One electron on the bare nuclei of C₅H₃NO (SMILES N#Cc1ccco1)

The 10 nuclei of C₅H₃NO are fixed by this idealized Z-matrix, in bohr and degrees:
N1
C2 N1 2.2
C3 C2 2.7 N1 180
C4 C3 2.6 C2 132
C5 C4 2.7 C3 106 C2 180
C6 C5 2.6 C4 106 C3 0
O7 C6 2.55 C5 110 C4 0
H8 C4 2.05 C3 126 C2 0
H9 C5 2.05 C4 128 C3 180
H10 C6 2.05 C5 134 C4 180
One nonrelativistic electron in ℝ³ has H = −½Δ − Σ Zᵢ/rᵢ in atomic units. We enclose the deepest levels of this ion, C₅H₃NO⁴⁷⁺.

Bounds are rounded outwards (lower ones down, upper ones up). Percentages come from the printed numbers.

Near a nucleus Z, the other 9 attract by Φ + U₁ + U₂ + …, where the multipole Uₗ has the angular mean square (Mₗrˡ)²/(2l+1), so M₁ is the field. Its 1s level should be near e = −Z²/2 − Φ. Distances are shown rounded, but all sums use them unrounded.
N1: Φ = 6/2.2 + 6/4.9 + 6/6.92 + 6/9.10 + 6/8.80 + 8/6.51 + 1/7.36 + 1/11.0 + 1/10.4 ≈ 7.713, so e ≈ −32.213. The fields, 1.2 from C2, 0.25 from C3, 0.19 from O7, 0.13 from C4 and 5 more, combine to M₁ = 1.97; M₂ = 0.673 and M₃ = 0.273.
C2: Φ = 7/2.2 + 6/2.7 + 6/4.84 + 6/6.91 + 6/6.67 + 8/4.51 + 1/5.62 + 1/8.86 + 1/8.37 ≈ 10.597, so e ≈ −28.597. The fields, 1.4 from N1, 0.82 from C3, 0.39 from O7, 0.26 from C4 and 5 more, combine to M₁ = 0.274; M₂ = 1.10 and M₃ = 0.169.
C3: Φ = 7/4.9 + 6/2.7 + 6/2.6 + 6/4.23 + 6/4.13 + 8/2.56 + 1/4.15 + 1/6.23 + 1/6.02 ≈ 12.525, so e ≈ −30.525. The fields, 1.2 from O7, 0.89 from C4, 0.82 from C2, 0.35 from C6 and 5 more, combine to M₁ = 0.899; M₂ = 0.708 and M₃ = 0.330.
C4: Φ = 7/6.92 + 6/4.84 + 6/2.6 + 6/2.7 + 6/4.23 + 8/4.22 + 1/2.05 + 1/4.28 + 1/6.27 ≈ 10.975, so e ≈ −28.975. The fields, 0.89 from C3, 0.82 from C5, 0.45 from O7, 0.33 from C6 and 5 more, combine to M₁ = 1.70; M₂ = 0.523 and M₃ = 0.228.
C5: Φ = 7/9.10 + 6/6.91 + 6/4.23 + 6/2.7 + 6/2.6 + 8/4.22 + 1/4.28 + 1/2.05 + 1/4.29 ≈ 10.437, so e ≈ −28.437. The fields, 0.89 from C6, 0.82 from C4, 0.45 from O7, 0.33 from C3 and 5 more, combine to M₁ = 1.76; M₂ = 0.507 and M₃ = 0.223.
C6: Φ = 7/8.80 + 6/6.67 + 6/4.13 + 6/4.23 + 6/2.6 + 8/2.55 + 1/6.23 + 1/4.15 + 1/2.05 ≈ 10.898, so e ≈ −28.898. The fields, 1.2 from O7, 0.89 from C5, 0.35 from C3, 0.33 from C4 and 5 more, combine to M₁ = 1.90; M₂ = 0.587 and M₃ = 0.292.
O7: Φ = 7/6.51 + 6/4.51 + 6/2.56 + 2×6/4.22 + 6/2.55 + 2×1/6.19 + 1/3.91 ≈ 10.530, so e ≈ −42.530. The fields, 0.92 from C6, 0.92 from C3, 0.34 from C5, 0.34 from C4 and 5 more, combine to M₁ = 1.82; M₂ = 0.527 and M₃ = 0.235.

Cutting space into disjoint balls and their exterior, with Neumann conditions, lowers every level. For a nucleus alone in a ball of radius d, the slopes of hydrogen's regular s and p solutions at Zd give floors, in units of Z²: O (d = 0.7) has its first two levels above −0.503×64 and −0.181×64; N (d = 0.8) has its first two levels above −0.503×49 and −0.181×49; C (d = 0.9) has its first two levels above −0.504×36 and −0.183×36; H (d = 0.6) has no level under −2.557. In O7's ball the others attract by at most Σ Z/(distance − 0.7) ≈ 7/5.81 + 6/3.81 + 6/1.86 + 2×6/3.52 + 6/1.85 + 2×1/5.49 + 1/3.21, which rounds up to 13.4. The exterior's potential is harmonic, so it is lowest on some ball's surface. For each ball, here are that attraction, the floors under its first two levels, and the floor under the potential on its surface.
ball | others | first | second | surface
N1 | 10.0 | −34.7 | −18.9 | −18.8
C2 | 15.0 | −33.2 | −21.6 | −21.7
C3 | 17.8 | −36.0 | −24.4 | −24.5
C4 | 15.2 | −33.4 | −21.8 | −21.9
C5 | 14.4 | −32.6 | −21.0 | −21.1
C6 | 15.4 | −33.6 | −22.0 | −22.1
O7 | 13.4 | −45.6 | −25.0 | −24.9
H8 (the worst H) | 12.6 | −15.2 | – | −14.3
So at most 7 levels lie under ρ = −25, set by O7's second level, and the ground energy is at least −45.6, against −1152 for the united atom.

With that count, Temple's lower bound lies about σ²/(−25 − e) under the energy of a trial function with variance σ². A plain 1s has σ² ≈ M₁²/Z² + 9M₂²/2Z⁴ + 45M₃²/Z⁶. The factor 1 + Σ Uₗ(1/(lZ²) + r/((l+1)Z)), over l ≤ L, cancels those multipoles and gains about 9M₁²/4Z⁴ + 15M₂²/2Z⁶ + 525M₃²/8Z⁸.
N1: σ² ≈ 1.97²/49 + 0.673²/534 + 0.273²/2614 ≈ 0.080, and with every remainder bounded it is at most 0.081, costing 0.081/7.21 = 0.011. Polarizing gains 0.0036 + 2.9×10⁻⁵ + 8.5×10⁻⁷, and leaves σ² ≤ 0.0014, 0.00017, 0.00013 for L = 1, 2, 3.
C2: σ² ≈ 0.274²/36 + 1.10²/288 + 0.169²/1037 ≈ 0.0063, and with every remainder bounded it is at most 0.0066, costing 0.0066/3.60 = 0.0018. Polarizing gains 0.00013 + 0.00019 + 1.1×10⁻⁶, and leaves σ² ≤ 0.0045, 7.4×10⁻⁵, 4.9×10⁻⁵ for L = 1, 2, 3.
C3: σ² ≈ 0.899²/36 + 0.708²/288 + 0.330²/1037 ≈ 0.024, and with every remainder bounded it is at most 0.025, costing 0.025/5.53 = 0.0045. Polarizing gains 0.0014 + 8.1×10⁻⁵ + 4.3×10⁻⁶, and leaves σ² ≤ 0.0021, 0.00016, 4.0×10⁻⁵ for L = 1, 2, 3.
C4: σ² ≈ 1.70²/36 + 0.523²/288 + 0.228²/1037 ≈ 0.081, and with every remainder bounded it is at most 0.082, costing 0.082/3.98 = 0.021. Polarizing gains 0.0050 + 4.4×10⁻⁵ + 2.0×10⁻⁶, and leaves σ² ≤ 0.0016, 0.00029, 0.00023 for L = 1, 2, 3.
C5: σ² ≈ 1.76²/36 + 0.507²/288 + 0.223²/1037 ≈ 0.087, and with every remainder bounded it is at most 0.088, costing 0.088/3.44 = 0.026. Polarizing gains 0.0054 + 4.1×10⁻⁵ + 1.9×10⁻⁶, and leaves σ² ≤ 0.0016, 0.00031, 0.00026 for L = 1, 2, 3.
C6: σ² ≈ 1.90²/36 + 0.587²/288 + 0.292²/1037 ≈ 0.10, and with every remainder bounded it is at most 0.11, costing 0.11/3.90 = 0.028. Polarizing gains 0.0063 + 5.5×10⁻⁵ + 3.3×10⁻⁶, and leaves σ² ≤ 0.0021, 0.00047, 0.00036 for L = 1, 2, 3.
O7: σ² ≈ 1.82²/64 + 0.527²/910 + 0.235²/5825 ≈ 0.052, and with every remainder bounded it is at most 0.053, costing 0.053/17.5 = 0.0030. Polarizing gains 0.0018 + 7.9×10⁻⁶ + 2.2×10⁻⁷, and leaves σ² ≤ 0.00037, 3.8×10⁻⁵, 2.6×10⁻⁵ for L = 1, 2, 3.

Lehmann's method treats the 7 functions together: if (H−λ)(H−ρ) is negative on the span of m of them, m levels lie between λ and ρ. Terms between sites are bounded by Cauchy–Schwarz. This and Ritz's upper bounds take 0.9 s of interval arithmetic. The table has each level's enclosure without polarization, its widths before rounding as L grows, and the best enclosure.
level | near | L=0 | widths at L=1, 2, 3 | best | width/Φ
1 | O7 | [−42.5326, −42.5295] | 2×10⁻⁵, 2×10⁻⁶, 1×10⁻⁶ | [−42.531423, −42.531421] | 2×10⁻⁵%
2 | N1 | [−32.224, −32.212] | 0.0002, 2×10⁻⁵, 2×10⁻⁵ | [−32.21627, −32.21625] | 0.0003%
3 | C3 | [−30.5295, −30.5249] | 0.0004, 3×10⁻⁵, 8×10⁻⁶ | [−30.526468, −30.526459] | 7×10⁻⁵%
4 | C4 | [−28.996, −28.974] | 0.0004, 7×10⁻⁵, 5×10⁻⁵ | [−28.98015, −28.98009] | 0.0005%
5 | C6 | [−28.925, −28.898] | 0.0005, 0.0001, 9×10⁻⁵ | [−28.90484, −28.90474] | 0.0009%
6 | C2 | [−28.5985, −28.5966] | 0.001, 2×10⁻⁵, 2×10⁻⁵ | [−28.59701, −28.59698] | 0.0003%
7 | C5 | [−28.463, −28.436] | 0.0005, 9×10⁻⁵, 7×10⁻⁵ | [−28.44210, −28.44202] | 0.0008%

The C levels spread over at least 2.08, from C3 up to C5. To more digits C6's e is in [−28.8983925, −28.8983924], so level 5 lies between 0.00634 and 0.00645 below it. The balls' −45.6 was 7.2% too low.